Three polarized electrons on a sphere around a monopole

Three polarized electrons move on a continuous sphere of radius R = 1 bohr, pierced evenly by nine flux quanta (all Landau levels, no Zeeman term). In units of R and ħ²/mR², and with kinetic momenta π, H = Σ½πᵢ² + ΣV over three pairs, with V = 1/r along the chord r. E is the lowest level with L = 5/2.

Bounds are rounded outwards (lower ones down, upper ones up). Gaps come from the printed numbers.

Shells l = 9/2, 11/2, 13/2, 15/2, … have energies 2.25, 7.75, 14.25, 21.75, … This symmetry first occurs in the configuration (9/2)³, and has 1, 3, 3, 3, 1, 6, 2, … multiplets at kinetic energies 6.75, 12.25, 17.75, 18.75, 23.25, 24.25, 26.25, … So r ≤ 2 gives E ≥ 6.75 + 3 × 0.5 = 8.25.

In Legendre polynomials 1/r = ΣPₖ and r = 4/3 − (4/5)P₁ − (4/21)P₂ − (4/45)P₃ − (4/77)P₄ − … By exchange symmetry and angular momentum J, that state and the first of some other symmetries have these numbers of pairs.
pair | J | ⟨1/r⟩ = ⟨P₀⟩ + ⟨P₁⟩ + … | ⟨r⟩ | L = 5/2 | L = 3/2 | L = 7/2 | L = 11/2
(9/2)², antisymmetric | 2 | 1 − 87/121 + 43/121 − 161/1573 + 3/1573 + … = 1932/3553 | 1.84954 | 5/6 | 0 | 52/33 | 17/33
(9/2)², antisymmetric | 4 | 1 − 59/121 + 1/121 + 2429/20449 − 1051/20449 + … ≈ 0.592322 | 1.71384 | 13/22 | 24/11 | 60/143 | 170/143
(9/2)², antisymmetric | 6 | 1 − 15/121 − 32/121 + 1120/20449 + 984/20449 + … ≈ 0.704361 | 1.47580 | 52/33 | 9/11 | 1/165 | 56/165
(9/2)², antisymmetric | 8 | 1 + 45/121 − 12/121 − 2940/20449 − 1116/20449 + … ≈ 1.06345 | 1.07068 | 0 | 0 | 714/715 | 684/715
For L = 5/2, first order is 6.75 + 1 × (0.45314 + 0.35001 + 1.10990), so E ≤ 8.664. Bazley's V ≥ Π(ΠV⁻¹Π)⁻¹Π, with Π projecting on this configuration, puts 1/⟨r⟩ for ⟨1/r⟩, giving 6.75 + 1 × (0.45056 + 0.34479 + 1.06773) ≈ 8.613. The untouched levels start at 12.25, so E ≥ 8.613.

Projecting V + c on all products under a kinetic cut leaves the others above cut − 3c. For example 1/(V + 14.5) ≈ 0.0648 − 0.00354P₁ − 0.00310P₂ − 0.00276P₃ − … Against Rayleigh–Ritz there, relative to the Coulomb shift 1.91:
cut | multiplets | c | lower | upper | gap | time
18.75 | 7 | 3.3 | 8.6594 | 8.6607 | 0.068% | 60 ms
29.75 | 19 | 7 | 8.66011 | 8.66034 | 0.012% | 0.20 s
38.25 | 39 | 9.8 | 8.660217 | 8.660296 | 0.0041% | 0.46 s
52.25 | 80 | 14.5 | 8.660260 | 8.660278 | 0.00094% | 2.4 s
At the last cut c = 0 would give 8.660094. Altogether 8.660260 ≤ E ≤ 8.660278. In the trial state's main configurations, the projected (and trial) state has weight 1.000 (1.000) in (9/2)³, and its pairs average P₁ ≈ −0.364 (−0.364), P₂ ≈ −0.040 (−0.040) and P₃ ≈ 0.029 (0.029).

The same method encloses those other symmetries' lowest levels.
symmetry | first in | first order | lowest level | against E
L = 3/2 | (9/2)³ | 6.75 + 1 × (1.29234 + 0.57630) ≈ 8.619 | [8.61688, 8.61692] | 0.043340 to 0.043398 below
L = 7/2 | (9/2)³ | 6.75 + 1 × (0.85684 + 0.24853 + 0.00427 + 1.06196) ≈ 8.922 | [8.8975, 8.8993] | 0.237222 to 0.239040 above
L = 11/2 | (9/2)³ | 6.75 + 1 × (0.28012 + 0.70416 + 0.23906 + 1.01734) ≈ 8.991 | [8.9657, 8.9673] | 0.305422 to 0.307040 above